Bounds on CH₂⁶⁺ (line, R = 0.6 bohr) carried over from other molecules

Two electrons move in the continuum around fixed nuclei: C, H(1) and H(2) lie on a line in that order, with spacing R, where R = 0.6. In atomic units Ĥ = h₁ + h₂ + 1/r₁₂, with h = −∇²/2 − 6/r_C − 1/r_H(1) − 1/r_H(2). Energies omit the nuclear repulsion, 1/0.6 + 6/0.6 + 6/1.2 ≈ 16.667. The point group is C∞v, of whose rotations about the z axis only multiples of 45° are used to sort the states. How well do certified results for other charges and sizes bound the energy E of its lowest singlet and triplet, with no new integral?

Bounds are rounded outwards (lower ones down, upper ones up), with L/κ and its weighted sum rounded down and the cost of missing charge up. Percentages come from the printed numbers.

Let another molecule have the certified lower bound L, and fit on some of these centres when enlarged κ times. Scaling gives κT − ΣZ/r + 1/r₁₂ ≥ L/κ with its charges Z, where T is the kinetic energy. From a library of solved molecules of comparable charge and size, a linear program picks some, with weights w that use no more repulsion than Ĥ has (Σw ≤ 1), and leave a share t = 1 − Σwκ ≥ 0 of T. If charges totalling z are missing once w is rounded down, they and tT are bounded like a hydrogenic atom, which costs z²/t for singlets and 5z²/(8t) for triplets. Then E is at least Σ wL/κ less that cost. Each row names a molecule, its charges and the centres that it is put on, and κ is the first two centres' distance here over that in the molecule (rounded up if irrational). The linear program is run with molecules of up to two and then three centres, and a run is left out if it closes under a tenth of the remaining gap to the direct upper bound below.

singlets of diatomics | L | κ | Z at C | Z at H(1) | Z at H(2) | L/κ | w
LiHe³⁺ (3, 2) on C, H(2) | −8.896 | 1.2/2.5 = 0.48 | 3 | 0 | 2 | −18.534 | 0.312
CLi⁷⁺ (6, 3) on C, H(1) | −42.798 | 0.6/0.6 = 1 | 6 | 3 | 0 | −42.798 | 0.25
NH⁶⁺ (7, 1) on C, H(2) | −46.785 | 1.2/1 = 1.2 | 7 | 0 | 1 | −38.988 | 0.15
NC¹¹⁺ (7, 6) on C, H(2) | −56.939 | 1.2/1 = 1.2 | 7 | 0 | 6 | −47.450 | 0.037
FH⁸⁺ (9, 1) on C, H(1) | −80.543 | 0.6/0.4 = 1.5 | 9 | 1 | 0 | −53.696 | 0.25
weighted sum |  | 0.99916 | 5.995 | 1 | 0.996 | −37.5100 | 0.999

With z = 0.005 + 0.004 and t = 0.00084, E ≥ −37.5100 − 0.0965 = −37.6065. From above, the library's best singlet trial function for this shape, that of LiH₂³⁺ (3, 1, 1) on C, H(1), H(2), with κ = 0.48, has T ≤ 7.164, 1/r₁₂ ≤ 1.537 and Σ1/r ≥ 5.289 at C, 1.738 at H(1) and 0.838 at H(2), so E ≤ 7.164/0.48² + (1.537 − 6·5.289 − 1.738 − 0.838)/0.48 ≤ −37.183.

triplets of diatomics | L | κ | Z at C | Z at H(1) | Z at H(2) | L/κ | w
BeHe⁴⁺ (4, 2) on C, H(1) | −15.046 | 0.6/0.8 = 0.75 | 4 | 2 | 0 | −20.062 | 0.306
BHe⁵⁺ (5, 2) on C, H(2) | −19.284 | 1.2/1.25 = 0.96 | 5 | 0 | 2 | −20.088 | 0.015
CH⁵⁺ (6, 1) on C, H(2) | −23.370 | 1.2/1.25 = 0.96 | 6 | 0 | 1 | −24.344 | 0.242
NLi⁸⁺ (7, 3) on C, H(2) | −36.547 | 1.2/1.25 = 0.96 | 7 | 0 | 3 | −38.070 | 0.242
OHe⁸⁺ (8, 2) on C, H(1) | −48.950 | 0.6/0.4 = 1.5 | 8 | 2 | 0 | −32.634 | 0.193
weighted sum |  | 0.99804 | 5.989 | 0.998 | 0.998 | −27.8429 | 0.998

With z = 0.011 + 0.002 + 0.002 and t = 0.00196, E ≥ −27.8429 − 0.0718 = −27.9147.

triplets of up to three centres | L | κ | Z at C | Z at H(1) | Z at H(2) | L/κ | w
BeH₂⁴⁺ (4, 1, 1) on C, H(1), H(2) | −13.590 | 0.6/0.8 = 0.75 | 4 | 1 | 1 | −18.120 | 0.328
BHe₂⁷⁺ (5, 2, 2) on C, H(1), H(2) | −24.680 | 0.6/0.8 = 0.75 | 5 | 2 | 2 | −32.907 | 0.223
CH⁵⁺ (6, 1) on C, H(2) | −23.370 | 1.2/1.25 = 0.96 | 6 | 0 | 1 | −24.344 | 0.223
FH⁸⁺ (9, 1) on C, H(1) | −54.032 | 0.6/0.4 = 1.5 | 9 | 1 | 0 | −36.022 | 0.223
weighted sum |  | 0.96183 | 5.772 | 0.997 | 0.997 | −26.7433 | 0.997

With z = 0.228 + 0.003 + 0.003 and t = 0.03817, E ≥ −26.7433 − 0.8966 = −27.6399. From above, the library's best triplet trial function for this shape, that of BeH₂⁴⁺ (4, 1, 1) on C, H(1), H(2), with κ = 0.75, has T ≤ 10.620, 1/r₁₂ ≤ 0.881 and Σ1/r ≥ 5.026 at C, 2.989 at H(1) and 1.993 at H(2), so E ≤ 10.620/0.75² + (0.881 − 6·5.026 − 2.989 − 1.993)/0.75 ≤ −26.796.

Solving this system directly shows the losses. In brackets is each bound's distance from the direct upper bound, relative to the ionization energy (the ion's ground energy, from a separate trial function, less this level's upper bound: −20.518 + 37.447 = 16.929 for ¹Σ⁺, −20.518 + 27.123 = 6.605 for ³Σ⁺):

spin | direct enclosure | direct, without electron repulsion | carried lower bounds | carried upper bound
singlet | [−37.4475112, −37.4474867] | −41.042 (21%) | −37.6065 (0.94%) | −37.183 (1.6%)
triplet | [−27.124191, −27.123778] | −28.452 (20%) | −27.9147 (12%), −27.6399 (7.8%) | −26.796 (5.0%)

The carried bounds alone put the triplet at least 9.5431 above the singlet.